Ising model on the honeycomb lattice, with J₁, J₂, J₄, J₅ and h

The infinite honeycomb lattice consists of the integer points (x, y) with x − y not divisible by 3, with metric R² = x² + xy + y². Each site has a spin σ = ±1, and H = Σ J σᵢσⱼ − Σ h σᵢ, counting each pair once, with couplings labelled by symmetry class.

class | R² | example | pairs per site
1 | 1 | (1,0) to (0,1) | 3/2
2 | 3 | (2,0) to (0,1) | 3
4 | 7 | (−2,0) to (0,1) | 3
5 | 9 | (−2,0) to (1,0) | 3

Bound the ground-state energy per site, E₀, for (J₁, J₂, J₄, J₅, h) = (5, 1, 1, 2, 18), (4, −1, −3, 1, 1), (5, 4, 2, −3, 5), (6, 2, −1, −1, 17) and (6, 1, 6, 4, 1).

With spatial averages M = ⟨σ⟩ and C = ⟨σᵢσⱼ⟩, the energy per site is E = (3/2)J₁C₁ + 3J₂C₂ + 3J₄C₄ + 3J₅C₅ − hM. An inequality that holds in every state of a small cluster can be averaged over all the cluster's symmetry images. That makes it a linear constraint on these moments in any configuration, periodic or not. Below, a, b, c, … are the values on a cluster's sites, in order, and brackets give the classes of their pairs. Each step adds a constraint that the last optimum violates, and minimizes E again. The steps were picked from a wider search, with the final certificate known.

For (5, 1, 1, 2, 18), E = −18M + (15/2)C₁ + 3C₂ + 3C₄ + 6C₅. Term by term, E ≥ −75/2 at the moments (M, C₁, C₂, C₄, C₅) = (1, −1, −1, −1, −1).
On the pair a (1,0), b (0,1) [in class 1], L₁ = ⟨(1−a)(1−b)⟩ = 1 − 2M + C₁ ≥ 0. It was −2 at the last optimum; now linear programming gives E ≥ −45/2 at (1, 1, −1, −1, −1).
On (−2,0), (1,0) [in class 5], L₂ = ⟨(1−a)(1−b)⟩ = 1 − 2M + C₅ ≥ 0. It was −2; now E ≥ −39/2 at (0, −1, −1, −1, −1).
On the equilateral triangle a (0,1), b (3,1), c (0,4) [all pairs in class 5], ⟨(a+b+c)²⟩ = 3 + 6C₅ ≥ 1, as the sum is odd, so L₃ = 1 + 3C₅ ≥ 0. It was −2; now E ≥ −33/2 at (1/3, −1/3, −1, −1, −1/3).
On (1,0), (3,1), (0,2) [ac in class 2; ab, bc in 4], (a+b+c)² ≥ 1 gives L₄ = 1 + C₂ + 2C₄ ≥ 0. It was −2; now E ≥ −27/2 at (1/3, −1/3, −1, 0, −1/3).
On (2,0), (0,1), (1,2) [all pairs in class 2], (a+b+c)² ≥ 1 gives L₅ = 1 + 3C₂ ≥ 0. It was −2; now E ≥ −25/2 at (1/3, −1/3, −1/3, −1/3, −1/3).
On a (1,0), b (0,1), c (3,1), d (0,2) [ab, bd in 1; ad in 2; ac, cd in 4; bc in 5], ⟨(a+b+c+d−1)²⟩ = 5 − 8M + 4C₁ + 2C₂ + 4C₄ + 2C₅ ≥ 1, so L₆ = 2 − 4M + 2C₁ + C₂ + 2C₄ + C₅ ≥ 0. It was −4/3; now E ≥ −21/2 at (1/3, −1/3, −1/3, 1/3, −1/3).
On the parallelogram a (1,0), b (2,0), c (−1,1), d (0,1) [ab, ad, cd in 1; ac, bd in 2; bc in 4], ⟨(a+b+c+d−1)²⟩ = 5 − 8M + 6C₁ + 4C₂ + 2C₄ ≥ 1, so L₇ = 2 − 4M + 3C₁ + 2C₂ + C₄ ≥ 0. It was −2/3; now E ≥ −59/6 at (1/3, −1/3, 1/9, 1/9, −1/3).
The certificate is E + 59/6 = (5/2)L₁ + (5/2)L₂ + (5/6)L₃ + L₆ + L₇, in which no term is negative. From above, a search of periodic cells suggests σ = −1 only at (0,−1), (5,0), (0,1), (2,1), (1,3), (1,5), with periods (3,3), (−3,6) (18-site 3×3 cell). Per cell 18 of 27, 24 of 54, 24 of 54 and 36 of 54 pairs are antiparallel, which matches the optimum, so E₀ = −59/6.
Relative to the ordering energy (a uniformly random configuration’s energy minus this one’s), 59/6, the gap went 281%, 129%, 98%, 68%, 37%, 27%, 6.8%, 0, and dropping one constraint reopens it to 17% (L₁), 27% (L₂), 17% (L₃), 14% (L₆) or 6.8% (L₇). For general couplings the multipliers are (3J₁ − 8J₂ − 2J₄)/2 on L₁, (4J₂ + h − 3J₁ − 2J₄)/2 on L₂, (3J₁ − 2J₂ − 2J₄ + 6J₅ − h)/6 on L₃, 2J₄ − J₂ on L₆ and 2J₂ − J₄ on L₇. Varying h alone, the proof holds for 13 ≤ h ≤ 23. Above 23 the structure is beaten by σ = −1 only at (0,1), (2,1), with periods (2,2), (−2,4) (8-site 2×2 cell), with moments (1/2, 0, 0, 0, 0).

For (4, −1, −3, 1, 1), E = −M + 6C₁ − 3C₂ − 9C₄ + 3C₅. With L₁ to L₇, E ≥ −19 at (0, −1, 1, 1, −1/3).
On (0,−1), (1,0), (2,0) [bc in 1; ab in 2; ac in 4], (b+c−a)² ≥ 1 gives L₈ = 1 + C₁ − C₂ − C₄ ≥ 0. It was −2; now E ≥ −34/3 at (1/3, −1/3, −1/3, 1, −1/3).
On the sites of L₄, (a−b+c)² ≥ 1 gives L₉ = 1 + C₂ − 2C₄ ≥ 0. It was −4/3; now E ≥ −35/4 at (1/4, −1/2, 0, 1/2, −1/3).
On the sites of L₆, ⟨(a+b−c+d−1)²⟩ = 5 − 4M + 4C₁ + 2C₂ − 4C₄ − 2C₅ ≥ 1, so L₁₀ = 2 − 2M + 2C₁ + C₂ − 2C₄ − C₅ ≥ 0. It was −1/6; now E ≥ −26/3 at (1/3, −1/3, 1/9, 5/9, −1/3).
The certificate is E + 26/3 = (7/6)L₃ + 5L₈ + (3/2)L₉ + (1/2)L₁₀. Take σ = −1 only where x − y ≡ 1, 5 mod 9 (6-site cell). Per cell 6 of 9, 8 of 18, 4 of 18 and 12 of 18 pairs are antiparallel, which matches the optimum, so E₀ = −26/3.
Relative to the ordering energy, 26/3, the gap went 119%, 31%, 0.96%, 0, and dropping one constraint reopens it to 24% (L₃), 115% (L₈), 23% (L₉) or 0.96% (L₁₀). The simpler choice of σ = +1 everywhere has moments (1, 1, 1, 1, 1), so the certificate's nonzero term is L₃ = 4, and it lies (7/6)·4 = 14/3 above the lower bound.

For (5, 4, 2, −3, 5), E = −5M + (15/2)C₁ + 12C₂ + 6C₄ − 9C₅. With L₁ to L₁₀, E ≥ −20 at (−1/2, −1, −1/3, −1/3, 1).
On (−2,0), (1,0), (0,1) [bc in 1; ac in 4; ab in 5], (b+c−a)² ≥ 1 gives L₁₁ = 1 + C₁ − C₄ − C₅ ≥ 0. It was −2/3; now E ≥ −35/2 at (0, −1/3, −1/3, −1/3, 1).
On a (1,0), b (2,0), c (0,1), d (2,1), e (3,1), f (0,2) [ab, ac, bd, cf, de in 1; ad, af, bc, be, df in 2; bf, cd in a further class 3, with R² = 4; ae, ef in 4; ce in 5], ⟨(a+b−c+d+2e+f)²⟩ = 9 + 4C₁ + 8C₂ + 8C₄ − 4C₅ ≥ 1, so L₁₂ = 2 + C₁ + 2C₂ + 2C₄ − C₅ ≥ 0. It was −2/3; now E ≥ −281/18 at (2/9, −1/9, −1/3, −1/9, 1).
On the centred triangle a (1,−1), b (1,0), c (2,0), d (0,1) [ab, bc, bd in 1; ac, ad, cd in 2], ⟨(a+b+c+d−1)²⟩ = 5 − 8M + 6C₁ + 6C₂ ≥ 1, so L₁₃ = 2 − 4M + 3C₁ + 3C₂ ≥ 0. It was −2/9; now E ≥ −46/3 at (1/6, −1/9, −1/3, −1/9, 1).
On a (1,0), b (2,0), c (−1,1), d (0,1), e (2,1), f (0,2), g (1,2) [ab, ad, be, cd, df, eg, fg in 1; ac, ae, af, bd, bg, cf, dg, ef in 2; ag, bf, de in 3; bc, cg in 4; ce in 5], ⟨(a+b+2c+2d−e+f+g−2)²⟩ = 17 − 28M + 16C₁ + 16C₂ + 8C₄ − 4C₅ ≥ 1, so L₁₄ = 4 − 7M + 4C₁ + 4C₂ + 2C₄ − C₅ ≥ 0. It was −1/6; now E ≥ −213/14 at (1/7, −1/9, −1/3, −1/9, 1).
On a (1,−1), b (−1,0), c (1,0), d (2,0), e (−1,1), f (0,1), g (0,2), add these lines, whose means follow the arrows:
  −(a + c + d + e + f + g) → −6M
  ac + cd + cf + ef + fg → 5C₁
  ad + af + ce + cg + df + eg → 6C₂
  2bg + ag + de → 4C₄
  −2bd → −2C₅
  ae − dg → 0, in class 3
Over 2⁷ states the least sum is −5, so L₁₅ = 5 − 6M + 5C₁ + 6C₂ + 4C₄ − 2C₅ ≥ 0. It was −6/7; now E ≥ −29/2 at (0, −1/9, −1/3, −1/9, 1).
The certificate is E + 29/2 = L₅ + (4/3)L₁₁ + 2L₁₂ + (5/6)L₁₅ + 4(1 − C₅). Take σ = −1 only at (1,0), (0,1), (0,2), with periods (3,0), (0,3) (6-site √3×√3 cell). Per cell 5 of 9, 12 of 18, 10 of 18 and 0 of 18 pairs are antiparallel, which matches the optimum, so E₀ = −29/2.
Relative to the ordering energy, 29/2, the gap went 38%, 21%, 7.7%, 5.7%, 4.9%, 0, and dropping one constraint reopens it to 7.9% (L₅), 4.6% (L₁₁), 9.2% (L₁₂) or 4.9% (L₁₅). As C₁ = −1/9 − (2/9)L₅ + (2/3)L₁₁ + (1/3)L₁₂ − (1 − C₅), any configuration within ε of E₀ has −1/9 − (1/4)ε ≤ C₁ ≤ −1/9 + (1/2)ε.

For (6, 2, −1, −1, 17), E = −17M + 9C₁ + 6C₂ − 3C₄ − 3C₅. With L₁ to L₁₅, E ≥ −67/5 at (1, 1, −1/5, 2/5, 1).
On (2,0), (0,1) [in class 2], L₁₆ = ⟨(1−a)(1−b)⟩ = 1 − 2M + C₂ ≥ 0. It was −6/5; now E ≥ −146/13 at (7/13, 1/13, 1/13, 1/13, 1).
On a (0,−1), b (1,−1), c (−1,0), d (1,0), e (2,0), f (−1,1), g (0,1), k (0,2), add:
  −3(b + e + f + k) − 5(d + g) → −22M
  4ac + 3(de + dg + gk) + ab + bd + cf + fg → 17C₁
  3(dk + eg) + af + bc + bg + df − 2(ad + cg) → 6C₂
  −3(ae + ck) → −6C₄
  −3(ak + ce) → −6C₅
  3ek + bf − 2(ag + cd) → 0, in class 3
Over 2⁸ states the least sum is −15, so L₁₇ = 15 − 22M + 17C₁ + 6C₂ − 6C₄ − 6C₅ ≥ 0. It was −20/13; now E ≥ −21/2 at (1/2, 0, 0, 1/3, 1/3).
The certificate is E + 21/2 = (1/8)L₁ + (1/8)L₁₃ + (21/8)L₁₆ + (1/2)L₁₇. Take σ = −1 only where 4x − y ≡ 1, 11 mod 12 (8-site cell). Per cell 6 of 12, 12 of 24, 8 of 24 and 8 of 24 pairs are antiparallel, which matches the optimum, so E₀ = −21/2.
Relative to the ordering energy, 21/2, the gap went 28%, 7.0%, 0, and dropping one constraint reopens it to 0.28% (L₁), 0.53% (L₁₃), 28% (L₁₆) or 7.0% (L₁₇). The simpler choice of σ = −1 only at (1,0), with periods (3,0), (0,3) (6-site √3×√3 cell) has moments (2/3, 1/3, 1/3, 1/3, 1), so the certificate's nonzero term is L₁₃ = 4/3, and it lies (1/8)·(4/3) = 1/6 above the lower bound.

For (6, 1, 6, 4, 1), E = −M + 9C₁ + 3C₂ + 18C₄ + 12C₅. With L₁ to L₁₇, E ≥ −83/3 at (−1/3, −1, 1, −1, −1/3).
On the sites of L₁₁, (a+b+c)² ≥ 1 gives L₁₈ = 1 + C₁ + C₄ + C₅ ≥ 0. It was −4/3; now E ≥ −49/3 at (1/3, 1/3, 1, −1, −1/3).
On (−2,0), (0,1) [in class 4], L₁₉ = ⟨(1−a)(1−b)⟩ = 1 − 2M + C₄ ≥ 0. It was −2/3; now E ≥ −16 at (0, 1/3, 1, −1, −1/3).
On (−1,0), (2,0), (0,1) [ac, bc in 2; ab in 5], (a+b−c)² ≥ 1 gives L₂₀ = 1 − 2C₂ + C₅ ≥ 0. It was −4/3; now E ≥ −91/6 at (1/6, 0, 1/3, −2/3, −1/3).
On a (0,−1), b (−1,0), c (1,0), d (2,0), e (0,2) [ab, cd in 1; ac, ce in 2; bc, de in 3; ad, be in 4; ae, bd in 5], ⟨(a+b−c+d+e)²⟩ = 5 − 4C₂ + 4C₄ + 4C₅ ≥ 1, so L₂₁ = 1 − C₂ + C₄ + C₅ ≥ 0. It was −1/3; now E ≥ −133/9 at (1/9, −1/9, 1/9, −5/9, −1/3).
On a (0,−1), b (1,−1), c (−1,0), d (1,0), e (2,0), f (−1,1), g (0,1), k (−2,2), l (0,2), add:
  2g − 2(b + c + e + k + l) − 4a → −12M
  5(ab + ac) + 2(bd + cf) − (de + fk) − 2gl → 10C₁
  ad + af + dl + fl − 2(bg + cg + eg + gk) → −4C₂
  5(ae + ak) + 3(bl + cl) + 2(dk + ef) → 20C₄
  6al + 5(bk + ce) → 16C₅
  3(el + kl) − (bf + cd) − 4ag → 0, in class 3
Over 2⁹ states the least sum is −18, so L₂₂ = 9 − 6M + 5C₁ − 2C₂ + 10C₄ + 8C₅ ≥ 0. It was −2/3; now E ≥ −44/3 at (0, −1/9, 1/9, −5/9, −1/3).
The certificate is E + 44/3 = (2/3)L₃ + (23/6)L₄ + (49/6)L₁₈ + (1/2)L₂₁ + (1/6)L₂₂. Take σ = −1 only at (0,−1), (1,−1), (−1,0), (1,0), (5,0), (−1,1), (0,1), (1,2), (0,4), with periods (3,3), (−3,6) (18-site 3×3 cell). Per cell 15 of 27, 24 of 54, 42 of 54 and 36 of 54 pairs are antiparallel, which matches the optimum, so E₀ = −44/3.
Relative to the ordering energy, 44/3, the gap went 89%, 11%, 9.1%, 3.4%, 0.76%, 0, and dropping one constraint reopens it to 9.1% (L₃), 35% (L₄), 49% (L₁₈), 1.1% (L₂₁) or 0.76% (L₂₂). For general couplings the multipliers are (2J₂ + 3J₅ − J₁ − J₄)/3 on L₃, (6J₂ + 6J₄ − 3J₁ − h)/6 on L₄, (9J₁ − 5h)/6 on L₁₈, (2J₄ − J₁ − 4J₂ − h)/2 on L₂₁ and h/6 on L₂₂. Varying h alone, the proof holds for 0 ≤ h ≤ 2.

The searches whose results were kept took 1 s.